Bounds on the spread of a π₂ hole in p-xylylene

p-Xylylene, C₈H₈, is the planar ring C(CH₂)–CH–CH–C(CH₂)–CH–CH, numbered 1 to 6 in that order, with C7 on C1 and C8 on C4. The ring atoms lie on a circle in the yz plane, with z pointing from its centre to C1 and numbers increasing from +z towards +y, and outside bonds are radial (120° angles within substituents). Its bonds, and their symmetric copies, are C1–C2 = 1.46, C2–C3 = 1.36, C1–C7 = 1.36 and C–H = 1.09 Å. Ĥ is the Coulomb Hamiltonian of 8 π electrons (48 more are frozen) in 8 orbitals: π₁² π₂² π₃² π₄² of Hartree–Fock (RHF) in cc-pVDZ, and the 4 virtual π combinations closest to the STO-3G space. Its rounded integrals define a finite-basis problem, not the continuum one. Energies are in eV, with totals counted from E(RHF) = −307.572 Eh. The Fock levels are π₁ −13.84 (17% each on C1 and C4), π₂ −11.06 (25% each on C1 and C4), π₃ −9.88, π₄ −7.27 (27% each on C7 and C8), π₅ 3.95 (25% each on C7 and C8), π₆ 7.27, π₇ 8.96 (27% each on C1 and C4) and π₈ 12.95 (18% each on C1 and C4). Percentages are uncertified weights of orbitals on atoms and, below, of vectors in excitations i → a of the RHF determinant (only the largest are listed).

ψ is the lowest of 480 ¹Ag states (in D₂h). An electron is suddenly removed from π₂. Bound the probability F(t) that the ion is left less than t above ψ, from k Lanczos steps on the normalized hole state. Their diagonal and off-diagonal elements a_k and b_k are fixed by its first 2k energy moments (ψ comes from an untimed, verified diagonalization). Bounds are rounded outwards. Widths are taken from the printed bounds; other table entries, intermediate steps and diagnostics use unrounded values.

The π₂ spin orbital has occupation 0.9692, and its hole spreads over 602 ²B₂g states with mean a₁ = 11.623, against Koopmans' 11.06. The variance, b₁² = 2.918², is 23% π₁ π₄ → π₅, 18% π₄² → π₅ and 18% π₁ π₃ → π₆. By Cantelli, F(8) ≤ 2.918²/(2.918² + 3.623²) ≈ 0.394 and F(20) ≥ 8.377²/(2.918² + 8.377²) ≈ 0.891.

With a₂ = 22.626 and b₂ = 7.001, the orthonormal polynomials at t = 14 are p₁ = 2.377/2.918 = 0.8146 and p₂ = (−8.626×0.8146 − 2.918)/7.001 = −1.4205. So a line at 14 can hold at most 1/(1 + 0.8146² + 1.4205²) ≈ 0.272. It does so when the Lanczos matrix is extended to 3×3 with the diagonal element 14 − 7.001×0.8146/(−1.4205) ≈ 18.0, which gives the rounded weights 0.7075 at 10.2, 0.2717 at 14 and 0.0208 at 28. By the Chebyshev–Markov–Stieltjes inequalities, its weight below t, without and with that line, encloses the true one: F(14) is in [0.707, 0.980]. No gap is needed.

The chain goes on with (a, b) = (24.8, 10.2), (32.3, 10.9), …, and 32 steps take 18 ms. The table bounds F(t), and its last row the most that any cell of a fine partition of the energy axis can hold:
t | k = 1 | k = 2 | k = 4 | k = 8 | k = 16 | k = 32
8 | [0, 0.394] | [0, 0.138] | [0, 0.033] | [0, 0.001] | [0, 0.001] | [0, 0.001]
10 | [0, 0.764] | [0, 0.606] | [0, 0.491] | [0, 0.240] | [0, 0.001] | [0, 0.001]
11 | [0, 0.957] | [0, 0.954] | [0.102, 0.899] | [0.544, 0.746] | [0.670, 0.671] | [0.670, 0.671]
12 | [0.016, 1] | [0.253, 0.973] | [0.502, 0.932] | [0.647, 0.817] | [0.670, 0.673] | [0.670, 0.671]
13 | [0.182, 1] | [0.551, 0.977] | [0.671, 0.954] | [0.684, 0.945] | [0.887, 0.906] | [0.903, 0.904]
14 | [0.398, 1] | [0.707, 0.980] | [0.753, 0.969] | [0.817, 0.960] | [0.901, 0.910] | [0.903, 0.904]
16 | [0.692, 1] | [0.834, 0.986] | [0.851, 0.981] | [0.923, 0.967] | [0.954, 0.962] | [0.959, 0.960]
20 | [0.891, 1] | [0.910, 0.998] | [0.941, 0.989] | [0.953, 0.981] | [0.960, 0.972] | [0.962, 0.966]
any one line | ≤ 1 | ≤ 0.96 | ≤ 0.87 | ≤ 0.71 | ≤ 0.68 | ≤ 0.68

Diagonalization (uncertified) finds the main lines 0.67 at 10.26 (62% π₂ hole), 0.23 at 12.65 (45% π₄² → π₅), 0.053 at 14.98 (34% π₃ π₄ → π₆) and 0.0070 at 21.31 (16% π₃² → π₈). By k = 32, at least 32% of the π₂ hole is provably outside its strongest line.

For each hole, the same bounds on F at a window's two ends bound the weight in it:
hole | occupation | a₁ | b₁ | k | heaviest Ritz line | window | weight in it
π₁ | 0.978 | 14.24 | 2.81 | 32 | 0.700 at 12.85 | 11 to 15 | [0.700, 0.701]
π₂ | 0.969 | 11.62 | 2.92 | 32 | 0.671 at 10.26 | 8 to 12 | [0.670, 0.671]
π₃ | 0.964 | 10.54 | 2.64 | 32 | 0.930 at 9.88 | 8 to 12 | [0.929, 0.930]
π₄ | 0.938 | 8.26 | 2.74 | 32 | 0.939 at 7.62 | 6 to 10 | [0.938, 0.939]